Jaynes–Cummings–Hubbard model on the square-kagome lattice at filling 2

Each site of the infinite square-kagome lattice (a square array of squares of A sites, whose facing sides form triangles with a shared tip B) holds any number of photons a, and one two-level atom with lowering operator σ, so that n = a†a + σ†σ counts excitations. An A site (2/3 of all) has 2 square bonds and 2 tip bonds, and a B site has 4 tip bonds.
H = −Σ_square K_ij − ¼ Σ_tip K_ij + Σ u_i, with K_ij = a_i†a_j + h.c. and u = −50σ†σ − 100(a†σ + σ†a).
Bound e, the lowest energy per site at mean density ⟨n⟩ = 2.

Bounds and percentage ranges are rounded outwards (lower ends down, upper ends up), and the tail's coefficients down. Gaps and other percentages come from the printed numbers.

Anderson's bound writes H as a sum of overlapping cluster Hamiltonians h, each at least its lowest level. A chemical potential handles the density: replacing u by v = u + 36n shifts e by 72. Each h conserves N = Σ n, so small N can be diagonalized (levels at or near the minimum are rounded down, to certified floors). For the tail of large N, h is bounded by a sum of one-site floors, since ±K_ij ≤ n_i + n_j, and a tangent to the lower polariton, −25 − √(625 + 10000n), gives u ≥ −43245/332 − (2000/83)n.
A square bond has h = −K₁₂ + 0.4(v₁ + v₂). For N = 0…7 the lowest levels are 0, −37.213, −73.691, −76.854, −78.6062, −78.389, −76.993, −74.649. For whole n the floor is 3.7614n − 52.103 ≥ 3.6n − 52.103 on each end, so h ≥ 3.6N − 104.206, which is at least −75.406 from N = 8 on.
A tip bond, from A to B, has h = −¼K₁₂ + 0.1v₁ + ¼v₂. For N = 0…7 the lowest levels are 0, −23.02, −32.233, −33.506, −34.0383, −33.804, −33.174, −32.254, and none is below −31.104 from there to N = 12. For whole n the floor is 0.94036n − 13.026 ≥ 0.92n − 13.026 on A and (905/332)n − 32.565 ≥ 0.92n − 32.565 on B, so h ≥ 0.92N − 45.591, which is at least −33.631 from N = 13 on.
So e ≥ −72 + 2/3 × (−78.6062) + 4/3 × (−34.0383) ≥ −169.789.

Trial states bound e from above. The best Gutzwiller product of one-site states that was found has probabilities P(0), P(1), … ≈ <0.001, 0.135, 0.725, 0.134, 0.006, <0.001, … with |⟨a⟩| = 0.90 and |⟨σ⟩| = 0.32 on A, and <0.001, 0.067, 0.890, 0.043, <0.001, … with |⟨a⟩| = 0.59 and |⟨σ⟩| = 0.21 on B. From its unrounded amplitudes, on-site energy −167.5642 and hopping −1.4425 give e ≤ −169.006. Products of clusters of 2 and 1 sites, holding 1/2 of the square bonds, give −169.062. Those of 3 sites, holding 1/2 of the square bonds and 1/2 of the tip bonds, give −169.078.

In the table, a cluster's bonds first have equal weights within a class, each with its share of its ends. Then each u, n and bond gets its own weight. The chemical potential is optimized for every entry. Sectors up to the listed N (lower for a row's smaller clusters) are certified one by one, on symmetric states, which hold the lowest level by Perron–Frobenius. An asterisk means that the tail's floor is reached, so a higher N could do better. Gaps from the reweighted bounds to −169.078 are relative to T = 1.43, the size of the hopping energy in the cluster product.
clusters | sites | N ≤ | states in the largest sector | e ≥ (equal) | e ≥ (reweighted) | gap | seconds
bonds | 2, 2 | 18 | 72 | −169.789 | −169.763* | 48% | 0.7
pairs of adjacent bonds of one class | 3, 3, 3 | 43 | 3742 | −169.559 | −169.488 | 29% | 43
triangles | 3 | 20 | 821 | −169.594 | −169.594 | 36% | 0.9
4-rings + tip bonds | 4, 2 | 41 | 23842 | −169.548 | −169.515* | 31% | 37

Once averaged over the lattice's symmetries, a state has the same ⟨n⟩, ⟨u⟩ and ⟨K⟩ throughout each class, and reweighting exploits that. The optimum of the equally weighted pairs of adjacent bonds of one class has these uncertified averages (leaving out a cluster whose bonds' best weights are nearly 0, where any missing share lies):
part | averages | its best share of the class's u or K
α: 1 A site of degree 2 | ⟨n⟩ = 2.02, ⟨u⟩ = −168.16 | 0.65
β: 2 A sites of degree 1 | ⟨n⟩ = 1.99, ⟨u⟩ = −167.37 | 0.26
2 square bonds α–β | ⟨K⟩ = 1.91 | 1.00
γ: 1 B site of degree 2 | ⟨n⟩ = 1.98, ⟨u⟩ = −167.49 | 0.99
δ: 2 A sites of degree 1 | ⟨n⟩ = 2.01, ⟨u⟩ = −168.54 | 0.09
2 tip bonds γ–δ | ⟨K⟩ = 1.25 | 0.99
After reweighting, ⟨u⟩ = −167.70 on A sites, ⟨K⟩ = 1.77 on square bonds, ⟨u⟩ = −168.01 on B sites and ⟨K⟩ = 1.52 on tip bonds. Leaving the weights of n, of u or of the bonds unoptimized gives −169.552, −169.556 or −169.515. With all weights free, also making equivalent sites agree on every P(n) up to n = 5 gives −169.486. Thus −169.486 ≤ e ≤ −169.078, and the Gutzwiller bound is too high by 5.0% to 34% of T.

With the hopping scaled by s, using reweighted triangles:
s | e ≥ | Gutzwiller e ≤
1/4 | −168.682 | −168.614
1/2 | −168.882 | −168.614
3/4 | −169.194 | −168.708
5/4 | −170.059 | −169.410
3/2 | −170.572 | −169.877
2 | −171.700 | −170.930
As e is concave in s, the true hopping energy at s = 1 is at least (−171.7 + 169.078)/1 = −2.622 and at most (−169.078 + 168.682)/0.75 = −0.528.